A two-dimensional donor in a disc with a magnetic field and a Robin wall: Temple and Lehmann bounds

In effective atomic units, H = ½(−i∇ + A)² − 1/r acts in the 2D continuum region r < 2, with ∂ψ/∂r = −ψ at r = 2. The vector potential A_φ = r describes a uniform field B = 2. States go as e^(imφ). Enclose E, the lowest level with m = 0. Levels are counted within that sector.

Bounds, including intermediate ones, are rounded outwards (lower ones down, upper ones up). Gaps and percentages come from the printed numbers.

If E < ρ ≤ E₂, the second level, then (H − E)(H − ρ) ≥ 0. That gives Temple's E ≥ ⟨H⟩ − variance/(ρ − ⟨H⟩) whenever ⟨H⟩ < ρ. Here ½(m/r + A_φ)² = ½r². A polynomial with one node whose local energy Hψ/ψ is proved to exceed 1.46 shows that E₂ does too. Rounding down, take ρ = 1.4.

Put r = 2x and write the radial function as f(x). On 0 < x < 1,
  Hf = [−x f″ − f′ − (4 − 16x³)f]/(8x).
The measure is x dx, and f needs f′(1) = −2f(1). In two dimensions ⟨H²⟩ diverges without the cusp f′(0) = −4f(0), so that is imposed too. The first three basis functions are
  f₁ = 2 − 8x + 5x²,  Hf₁ = 3/2 − (5/2)x + 4x² − 16x³ + 10x⁴
  f₂ = 5x² − 4x³,  Hf₂ = −5/2 + 2x + 2x² + 10x⁴ − 8x⁵
  f₃ = 6x³ − 5x⁴,  Hf₃ = −(27/4)x + 7x² + (5/2)x³ + 12x⁵ − 10x⁶
i, j | ⟨fᵢ, fⱼ⟩ | ⟨fᵢ, Hfⱼ⟩ | ⟨Hfᵢ, Hfⱼ⟩
1, 1 | 1/2 | 673/840 | 8081/5040
1, 2 | −16/35 | −1849/2520 | −2197/1320
2, 2 | 19/42 | 1579/2520 | 52277/27720
1, 3 | −47/120 | −857/1260 | −195593/110880
2, 3 | 193/504 | 479/770 | 122041/60060
3, 3 | 1/3 | 2218/3465 | 2273701/960960

Alone, f₁ has ⟨H⟩ = 673/420 ≈ 1.60, which isn't below 1.4, so it gives no lower bound.
The 2×2 secular equation 6831ε² − 1944ε − 14425 = 0 has roots −1.3178 and 1.6025 (rounded up), so E ≤ −1.3178. Lehmann's vector, which maximizes the Temple bound, is near
  f = 5f₁ + 4f₂ = 10 − 40x + 45x² − 16x³,
  Hf = −5/2 − (9/2)x + 28x² − 80x³ + 90x⁴ − 32x⁵,
with ⟨H⟩ = 593/1220 ≈ 0.4861 and variance 2.2995. Subtracting 2.2995/0.9139 ≈ 2.516 gives E ≥ −2.03.
The 3×3 secular equation ε³ − 5.35226ε² − 4.75049ε + 15.3996 ≈ 0 has roots −1.8316, 1.4720 and 5.7120 (rounded up), so E ≤ −1.8316. Lehmann's vector is near
  f = 19f₁ + 27f₂ − 9f₃ = 38 − 152x + 230x² − 162x³ + 45x⁴,
  Hf = −39 + (269/4)x + 67x² − (653/2)x³ + 460x⁴ − 324x⁵ + 90x⁶,
with ⟨H⟩ = −56968/37191 ≈ −1.5318 and variance 0.96823. Subtracting 0.96823/2.9318 ≈ 0.3303 gives E ≥ −1.863.

More polynomials close the gap, which is given relative to Δ = E₂ − E ≈ 3.31:
functions | Ritz upper | Temple with Ritz's vector | Lehmann lower | gap/Δ | seconds
1 | 1.61 | no bound | no bound | – | 0.001
2 | −1.31 | −2.63 | −2.02 | 0.21 | 0.003
3 | −1.831 | −1.869 | −1.859 | 0.0085 | 0.004
4 | −1.8398 | −1.8418 | −1.8416 | 5.4e-4 | 0.004
6 | −1.8400473 | −1.8400523 | −1.8400517 | 1.3e-6 | 0.007
8 | −1.8400476186 | −1.8400476237 | −1.8400476227 | 1.2e-9 | 0.01

At ρ = 1.4, raising the lower bound from −1.859 to −1.8400476227 closes 68% of the 3-function gap.

The sector's lowest level of H + g/r is concave in g, with slope ⟨1/r⟩. Local-energy bounds put it above −1.433 at g = 0.1, above −2.283 at g = −0.1 and below −1.840 at g = 0. The two chords give 4.07 ≤ ⟨1/r⟩ ≤ 4.43.